Barta bounds for the 6hφ level of AlHe¹⁴⁺ at R = 1.2

An electron in ℝ³ has H = −½Δ − 13/r_A − 2/r_B in atomic units, with A and B fixed 1.2 apart. With ξ = (r_A+r_B)/1.2 and η = (r_B−r_A)/1.2, 6hφ is ρ³e^(3iφ)f(ξ)g(η), in cylindrical ρ and φ, where f has no node and g has 2 nodes. We enclose its energy E without any integral.

Bounds are rounded outwards (lower ones down, upper ones up). Gaps come from the printed bounds.

For E = −(25/18)p², 2r_Ar_B(H−E) acts on fg as the sum of
X = −(ξ²−1)∂² − 8ξ∂ + p²(ξ²−1) − 18ξ and Y = −(1−η²)∂² + 8η∂ + p²(1−η²) − 13.2η.
X's lowest eigenvalue α and Y's third β grow with p and cancel at 6hφ, so α + β ≥ 0 at some p proves E ≥ −(25/18)p². Barta's inequality, applied between the nodes, keeps them within the ranges of Xf/f and Yg/g for trial functions with the right numbers of nodes. These ratios have poles unless Xf and Yg vanish at the nodes.

From below, take p = 1.502, t = (ξ−1)/(ξ+1) in [0,1), and f = (ξ+1)^(1.993) e^(−1.502ξ)h(t). Then Xf/f has the term (3.004×5.993 − 18)ξ ≥ 0.002972, and the rest is −13.9590 − 9.9510t − [t(1−t)²h″ + (4 − 4.022t − 5.986t²)h′]/h. Put h = exp(∫v dt) with v = 0.897. That makes the rest
−17.5470 − 7.1479t + 6.9787t² − 0.8046t³,
whose turning and end values are −17.5470 at t = 0, −19.5030 at 0.57 and −18.5208 at 1. Adding the ξ term's 0.002972, α ≥ −19.500.
Put g = (η+0.122)(η−0.507)exp(∫v dη) with v = ℓ + (η+0.122)(η−0.507)(−0.012 + 0.001η), where ℓ ≈ 1.1033 + 0.0721η has the least degree that makes Yg vanish at −0.122 and 0.507. Then Yg/g = 2.2560 − 13.2η − 2.2560η² − (1−η²)(1.2955 + 0.1446η − 0.0185η² + 0.0003η³ + 0.0003η⁴ − (2×10⁻⁵)η⁵ + (1×10⁻⁶)η⁶) + 8η(1.1040 + 0.0767η − 0.0124η² + 0.001η³) − (−18.5909 − 4.5173η − 0.2938η² + 0.0488η³ − 0.004η⁴), the last bracket coming from differentiating the factor (η+0.122)(η−0.507). That is
19.5514 + 0.0047η − 0.0346η² − 0.0036η³ − 0.0068η⁴ + 0.0003η⁵ + 0.0003η⁶ − (2×10⁻⁵)η⁷ + (1×10⁻⁶)η⁸,
whose turning and end values are 19.5089 at η = −1, 19.5516 at 0.07 and 19.5118 at 1. So β ≥ 19.508, α + β ≥ 0.008, and E ≥ −(25/18)(1.502)² ≥ −3.1334. Here and below, coefficients are shown rounded, but each step and value uses the exact ones.

From above, take p = 1.42, and f = (ξ+1)^(2.33) e^(−1.42ξ)h(t). Then Xf/f has the term (2.84×6.33 − 18)ξ ≤ −0.0228, and the rest is −15.937 − 12.419t − [t(1−t)²h″ + (4 − 3.02t − 6.66t²)h′]/h. Put h = exp(∫v dt) with v = 1.29. That makes the rest
−21.097 − 10.187t + 11.920t² − 1.664t³,
whose turning and end values are −21.097 at t = 0, −23.425 at 0.47 and −21.029 at 1. Adding the ξ term's −0.0228, α ≤ −21.05.
Put g = (η+0.12)(η−0.51)exp(∫v dη) with v = ℓ + (η+0.12)(η−0.51)(−0.01), where ℓ ≈ 1.114 + 0.110η has the least degree that makes Yg vanish at −0.12 and 0.51. Then Yg/g = 2.016 − 13.2η − 2.016η² − (1−η²)(1.356 + 0.235η − 0.009η² − 0.002η³ + 0.0001η⁴) + 8η(1.114 + 0.114η − 0.01η²) − (−18.480 − 4.580η − 0.449η² + 0.04η³)
= 19.141 + 0.059η + 0.712η² + 0.117η³ − 0.009η⁴ − 0.002η⁵ + 0.0001η⁶,
whose turning and end values are 19.670 at η = −1, 19.139 at −0.04 and 20.017 at 1. So β ≤ 20.02, α + β ≤ −1.03, and E ≤ −(25/18)(1.42)² ≤ −2.80.

At p = 1.502, α's floor −19.500 becomes −23.91 without the coefficient 0.897. At p = 1.502, β's floor 19.508 becomes 16.48 with the node −0.122 at −0.172, 10.19 with the node −0.122 at −0.072, 8.41 with the node 0.507 at 0.457, 14.93 with the node 0.507 at 0.557, 19.38 without the coefficient −0.012 and 19.498 without the coefficient 0.001. Without (ξ+1)^(1.993), Xf/f would fall like −5.984ξ and give no bound.

Tuning p, the nodes and the polynomials in the two exponents, of the listed degrees in t and η, gives these bounds on E. It starts from a fit to the finite-difference results below. The slack is how far the floors lie under α and β at the true p.
degrees | lower | upper | gap/(−E) | slack under α, β | time
0, 2 | −3.52 | −2.36 | 37% | 4, 0.05 | 70 ms
0, 3 | −3.51 | −2.36 | 37% | 4, 0.004 | 90 ms
1, 4 | −3.13 | −2.96 | 5.4% | 0.06, 5×10⁻⁵ | 0.1 s
1, 5 | −3.13 | −2.96 | 5.4% | 0.06, 2×10⁻⁶ | 0.1 s
2, 6 | −3.1252 | −3.1213 | 0.12% | 0.01, <10⁻⁶ | 0.1 s
3, 8 | −3.12406 | −3.12338 | 0.022% | 0.0005, <10⁻⁶ | 0.1 s
4, 10 | −3.124020 | −3.123985 | 0.0011% | 0.0001, <10⁻⁶ | 0.2 s

Finite differences, uncertified, give E ≈ −3.12401 and α = −β ≈ −19.53, with g vanishing at η ≈ −0.122 and 0.507.